Charge transfer with four strictly correlated electrons on 9 sites of a square lattice

A finite lattice model has four electrons, at most one per site. The sites are A (0,0), B (1,1), C (3,0), D (4,0), E (3,1), F (4,1), G (3,2), H (4,2), J (4,3):

  A     C D
    B   E F
        G H
          J

The softened Coulomb pair energy 240/(r + 1) is rounded to w = 120, 99, 80, 74, 60, 58, 52, 48, 47, 44, 40 at squared distances r² = 1, 2, 4, 5, 9, 10, 13, 16, 17, 20, 25. For 0 ≤ x ≤ 0.8 the mean occupations are ρ = A 0.8 − x, B 0.85 − x, C 0.1 + x, D x, E 0.4, F 0.35, G 0.5, H 0.45, J 0.55. A plan is a mixture of configurations (lists of occupied sites) with these means, and V(x) is the least mean repulsion of any plan.

The pair energies are
   B  C   D   E   F   G   H   J
A 99 60  48  58  47  52  44  40
B    74  58  80  60  74  58  52
C       120 120  99  80  74  58
D            99 120  74  80  60
E               120 120  99  74
F                    99 120  80
G                       120  99
H                           120

Lower bounds. For a potential u on the sites, let c be the least of repulsion minus summed u over the 126 configurations. Averaging over a plan gives V(x) ≥ c + Σ u_i ρ_i(x), a line of slope u_C + u_D − u_A − u_B. Each u below is optimal at the stated x, and a configuration that attains c is in brackets.
1. At x = 0, u = (0, 47, 24, 5, 77, 52, 86, 79, 44) has c = 438 − 203 = 235 (ABEH) and Σuρ = 194.1 − 18x, so V ≥ 429.1 − 18x.
2. At x = 0.8, u = (0, 46, 160, 162, 176, 182, 136, 157, 100) has c = 428 − 495 = −67 (ADEH) and Σuρ = 382.85 + 276x, so V ≥ 315.85 + 276x.
3. Lines 1 and 2 cross at x ≈ 0.39, where u = (0, 46, 106, 94, 148, 136, 138, 149, 98) has c = 430 − 393 = 37 (ACGH) and Σuρ = 346.45 + 154x, so V ≥ 383.45 + 154x.
4. Lines 1 and 3 cross at x ≈ 0.27, where u = (0, 47, 45, 32, 88, 75, 82, 88, 41) has c = 438 − 223 = 215 (ABEH) and Σuρ = 209.05 + 30x, so V ≥ 424.05 + 30x.
5. Lines 2 and 3 cross at x ≈ 0.55, where u = (0, 46, 145, 118, 163, 142, 138, 147, 90) has c = 455 − 455 = 0 (ACEH) and Σuρ = 353.15 + 217x, so V ≥ 353.15 + 217x.
6. Lines 1 and 4 cross at x ≈ 0.11, where u = (0, 47, 41, 22, 88, 69, 86, 85, 44) has c = 438 − 220 = 218 (ABEH) and Σuρ = 208.85 + 16x, so V ≥ 426.85 + 16x.
7. Lines 3 and 4 cross at x ≈ 0.33, where u = (0, 47, 102, 89, 145, 132, 139, 145, 98) has c = 430 − 386 = 44 (ACGH) and Σuρ = 343 + 144x, so V ≥ 387 + 144x.
8. Lines 3 and 5 cross at x ≈ 0.48, where u = (0, 46, 124, 112, 148, 136, 138, 149, 98) has c = 430 − 411 = 19 (ACGH) and Σuρ = 348.25 + 190x, so V ≥ 367.25 + 190x.
9. Lines 2 and 5 cross at x ≈ 0.63, where u = (0, 46, 156, 129, 174, 153, 138, 147, 90) has c = 455 − 477 = −22 (ACEH) and Σuρ = 362.5 + 239x, so V ≥ 340.5 + 239x.
10. Lines 1 and 6 cross at x ≈ 0.07, where u = (0, 47, 30, 11, 77, 58, 86, 74, 33) has c = 438 − 198 = 240 (ABEH) and Σuρ = 188.5 − 6x, so V ≥ 428.5 − 6x.
11. Lines 3 and 7 cross at x ≈ 0.36, where u = (0, 47, 106, 93, 149, 136, 139, 149, 98) has c = 430 − 394 = 36 (ACGH) and Σuρ = 348.2 + 152x, so V ≥ 384.2 + 152x.
12. Lines 5 and 8 cross at x ≈ 0.52, where u = (0, 46, 139, 112, 163, 136, 138, 141, 90) has c = 455 − 443 = 12 (ACEH) and Σuρ = 347.75 + 205x, so V ≥ 359.75 + 205x.
13. Lines 2 and 9 cross at x ≈ 0.67, where u = (0, 46, 156, 158, 174, 182, 138, 159, 102) has c = 428 − 491 = −63 (ADEH) and Σuρ = 384.65 + 268x, so V ≥ 321.65 + 268x.
14. Lines 2 and 13 cross at x ≈ 0.73, where u = (0, 46, 158, 160, 174, 182, 136, 157, 100) has c = 428 − 491 = −63 (ADEH) and Σuρ = 381.85 + 272x, so V ≥ 318.85 + 272x.

Upper bounds. At both ends, and wherever the highest line changes, a plan attains it:
x = 0: 0.3 ABEH + 0.2 BFGJ + 0.15 ABGH + 0.1 ABEJ + 0.1 ABFJ + 0.1 ACGJ + 0.05 AFGJ costs 0.3·438 + 0.2·464 + 0.15·447 + 0.1·403 + 0.1·378 + 0.1·389 + 0.05·417 = 429.1.
Lines 1 and 10, x = 0.6/12 = 0.05: 0.4 ABEH + 0.2 BFGJ + 0.15 ACGJ + 0.1 ABFJ + 0.05 ABGH + 0.05 AFGJ + 0.05 BDGJ costs 0.4·438 + 0.2·464 + 0.15·389 + 0.1·378 + 0.05·447 + 0.05·417 + 0.05·417 = 428.2.
Lines 10 and 6, x = 1.65/22 = 0.075: 0.4 ABEH + 0.2 BFGJ + 0.125 ACGJ + 0.1 ABFJ + 0.075 BDGJ + 0.05 ACGH + 0.05 AFGJ costs 0.4·438 + 0.2·464 + 0.125·389 + 0.1·378 + 0.075·417 + 0.05·430 + 0.05·417 = 428.05.
Lines 6 and 4, x = 2.8/14 = 0.2: 0.3 ACGH + 0.2 BDGJ + 0.2 BEFJ + 0.15 ABEH + 0.1 ABFJ + 0.05 AEFJ costs 0.3·430 + 0.2·417 + 0.2·466 + 0.15·438 + 0.1·378 + 0.05·419 = 430.05.
Lines 4 and 7, x = 37.05/114 = 0.325: 0.325 ACGH + 0.15 AEFJ + 0.15 BDEJ + 0.125 BDGH + 0.1 BCFJ + 0.1 BEFJ + 0.05 BDGJ costs 0.325·430 + 0.15·419 + 0.15·423 + 0.125·464 + 0.1·423 + 0.1·466 + 0.05·417 = 433.8.
Lines 7 and 11, x = 2.8/8 = 0.35: 0.3 ACGH + 0.2 BDEJ + 0.15 AEFJ + 0.15 BDGH + 0.1 BCFJ + 0.05 BEFJ + 0.05 CFGJ costs 0.3·430 + 0.2·423 + 0.15·419 + 0.15·464 + 0.1·423 + 0.05·466 + 0.05·515 = 437.4.
Lines 11 and 3, x = 0.75/2 = 0.375: 0.275 ACGH + 0.2 BDEJ + 0.15 AEFJ + 0.125 BDGH + 0.1 BCFJ + 0.1 CFGJ + 0.05 BDEH costs 0.275·430 + 0.2·423 + 0.15·419 + 0.125·464 + 0.1·423 + 0.1·515 + 0.05·474 = 441.2.
Lines 3 and 8, x = 16.2/36 = 0.45: 0.25 CFGJ + 0.2 ACGH + 0.2 BDEJ + 0.1 ADEH + 0.1 BCFJ + 0.1 BDEH + 0.05 ADGH costs 0.25·515 + 0.2·430 + 0.2·423 + 0.1·428 + 0.1·423 + 0.1·474 + 0.05·418 = 452.75.
Lines 8 and 12, x = 7.5/15 = 0.5: 0.25 CFGJ + 0.15 ACGH + 0.15 ADEH + 0.15 BDEH + 0.1 BCFJ + 0.1 BDEJ + 0.1 CDGJ costs 0.25·515 + 0.15·430 + 0.15·428 + 0.15·474 + 0.1·423 + 0.1·423 + 0.1·491 = 462.25.
Lines 12 and 5, x = 6.6/12 = 0.55: 0.25 CFGJ + 0.2 BDEH + 0.2 CDGJ + 0.15 ADEH + 0.1 BCFJ + 0.05 ACEH + 0.05 ACGH costs 0.25·515 + 0.2·474 + 0.2·491 + 0.15·428 + 0.1·423 + 0.05·455 + 0.05·430 = 472.5.
Lines 5 and 9, x = 12.65/22 = 0.575: 0.25 CFGJ + 0.2 CDGJ + 0.175 BDEH + 0.15 ADEH + 0.1 BCFJ + 0.075 ACEH + 0.05 CDGH costs 0.25·515 + 0.2·491 + 0.175·474 + 0.15·428 + 0.1·423 + 0.075·455 + 0.05·548 = 477.925.
Lines 9 and 13, x = 18.85/29 = 0.65: 0.2 CDGH + 0.2 CDGJ + 0.15 ADEH + 0.15 CEFJ + 0.1 BCFJ + 0.1 BDEH + 0.1 CFGJ costs 0.2·548 + 0.2·491 + 0.15·428 + 0.15·551 + 0.1·423 + 0.1·474 + 0.1·515 = 495.85.
Lines 13 and 14, x = 2.8/4 = 0.7: 0.3 CDGH + 0.2 CDGJ + 0.2 CEFJ + 0.1 ADEH + 0.1 BCFJ + 0.05 BDEH + 0.05 DEFJ costs 0.3·548 + 0.2·491 + 0.2·551 + 0.1·428 + 0.1·423 + 0.05·474 + 0.05·553 = 509.25.
Lines 14 and 2, x = 3/4 = 0.75: 0.3 CDGH + 0.25 CEFJ + 0.2 CDGJ + 0.1 BDEH + 0.1 CDFJ + 0.05 ADEH costs 0.3·548 + 0.25·551 + 0.2·491 + 0.1·474 + 0.1·537 + 0.05·428 = 522.85.
x = 0.8: 0.4 CDGH + 0.2 CEFJ + 0.1 CDEJ + 0.1 CDFJ + 0.1 CDGJ + 0.05 BDEH + 0.05 DEFJ costs 0.4·548 + 0.2·551 + 0.1·531 + 0.1·537 + 0.1·491 + 0.05·474 + 0.05·553 = 536.65.
Mixing neighbouring plans attains it in between, so V is exact throughout. Its greatest sag below its end-to-end chord is 38.99, and relative to that the largest gap was 53% with 2 lines, 20% with 3, 12% with 4, 3.4% with 5, 3.2% with 6 to 8, 1.2% with 9 to 12 and 0.26% with 13.

At a kink two potentials are optimal, so their difference stops a combination of counts n from fluctuating:
x | slope | in every optimal plan
0.05 | −18 → −6 | 6n(CDF) − 5n(H) − 11n(J) = −5, and also n(CDFH) = 1
0.075 | −6 → 16 | n(ABG) = 2
0.2 | 16 → 30 | 10n(D) + 6n(F) + 4n(C) + 3n(H) − 3n(J) − 4n(G) = 3, and also n(DFH) = 1
0.325 | 30 → 144 | n(AB) = 1
0.35 | 144 → 152 | n(ABGJ) = 2
0.375 | 152 → 154 | n(D) − n(BEG) = −1
0.45 | 154 → 190 | n(CD) = 1
0.5 | 190 → 205 | 15n(CE) − 8n(HJ) = 7
0.55 | 205 → 217 | n(CDFH) = 2
0.575 | 217 → 239 | n(CDEF) = 2
0.65 | 239 → 268 | 29n(DF) + 12n(HJ) = 41
0.7 | 268 → 272 | n(CD) − n(GHJ) = 0
0.75 | 272 → 276 | n(CDE) = 2
For any bias b between 30 and 144, V(x) − bx is least at x = 0.325.